Is there a gap in a qutrit chain with the moves 01 ↔ 10, 02 ↔ 20 and 12 ↔ 21?

Each site of an infinite chain has the states |0⟩, |1⟩, |2⟩, and H = Σhᵢ, where hᵢ acts on 2 consecutive sites as 3P₁ + 3P₂ + 2P₃ + (1/2)P₄, with orthogonal projectors on
P₁: 2|01⟩ − |10⟩
P₂: |02⟩ − |20⟩
P₃: |12⟩ − |21⟩
P₄: |11⟩
Bound Δ, the infimum of the positive spectrum over all finite defects and domain walls between zero-energy states.

Lower bounds on the levels εₘ are rounded down.

The moves conserve the counts N(1) and N(2). Up to period 3, the repeating patterns on which no term acts are 0 and 2.

On 3 sites, h₁+h₂ splits the strings on which it acts into connected classes:
001 010 100: [[12,−6,0], [−6,15,−6], [0,−6,3]]/5, eigenvalues 0, 9/5, 21/5
002 020 200 (and 1 more with this spectrum): [[3,−3,0], [−3,6,−3], [0,−3,3]]/2, eigenvalues 0, 3/2, 9/2
011 101 110: [[29,−12,0], [−12,30,−12], [0,−12,11]]/10, characteristic polynomial 100x³ − 700x² + 1231x − 381, eigenvalues 0.392, 2.21, 4.40
012 021 102 120 201 210: [[34,−10,−12,0,0,0], [−10,25,0,0,−15,0], [−12,0,21,−15,0,0], [0,0,−15,25,0,−10], [0,−15,0,0,39,−12], [0,0,0,−10,−12,16]]/10, characteristic polynomial x(100x⁵ − 1600x⁴ + 9550x³ − 26100x² + 31986x − 14175), eigenvalues 0, 1.13, 1.47, 3.59, 4.39, …
111: 1
112 121 211: [[3,−2,0], [−2,4,−2], [0,−2,3]]/2, characteristic polynomial (2x − 3)(2x² − 7x + 2), eigenvalues (7 − √33)/4, 3/2, (7 + √33)/4
122 212 221: [[1,−1,0], [−1,2,−1], [0,−1,1]], eigenvalues 0, 1, 3

Lower bounds. Let εₘ be the least nonzero level of m consecutive terms with open ends. Terms more than 1 apart commute, so their products are ≥ 0, and ‖h‖ ≤ 3. Squaring the block and adding its translates, as Knabe did, then gives Δ ≥ (mεₘ − 3)/(m − 1), which no length below makes positive. A semidefinite program also looks for a γ for which H² − γH splits into positive m-term pieces and positive distant products, so Δ ≥ γ.
m | largest matrix | εₘ ≥ | in the class of | unknowns in the program | γ | seconds
2 | 6 | 0.3138 | 112 | 4 | none | 0.03
3 | 12 | 0.2192 | 1122 | 40 | none | 0.07
4 | 30 | 0.1631 | 11222 | 312 | none | 0.2
5 | 90 | 0.1267 | 112222 | – | not run | 0.06
6 | 210 | 0.1015 | 1122222 | – | not run | 0.2

Upper bounds. H maps a finite defect in such patterns only to other shapes and positions of it, and any positive level among these is at least Δ (z is the Bloch phase per step, tried at ±1). A search of hundreds of defects for low levels gave these examples:
- …000 1 000… only hops, in steps of 1. On it 5H = 15 − 6z − 6z⁻¹. At z = 1 this is 3/5.
- …000 2 000… only hops, in steps of 1. On it 2H = 6 − 3z − 3z⁻¹. Its rank is 0 at z = 1 but 1 at z = −1. So a band rises continuously from zero, as about 1.5 times the squared change in wave number.

Hence Δ = 0, and no block of any length could give a positive bound.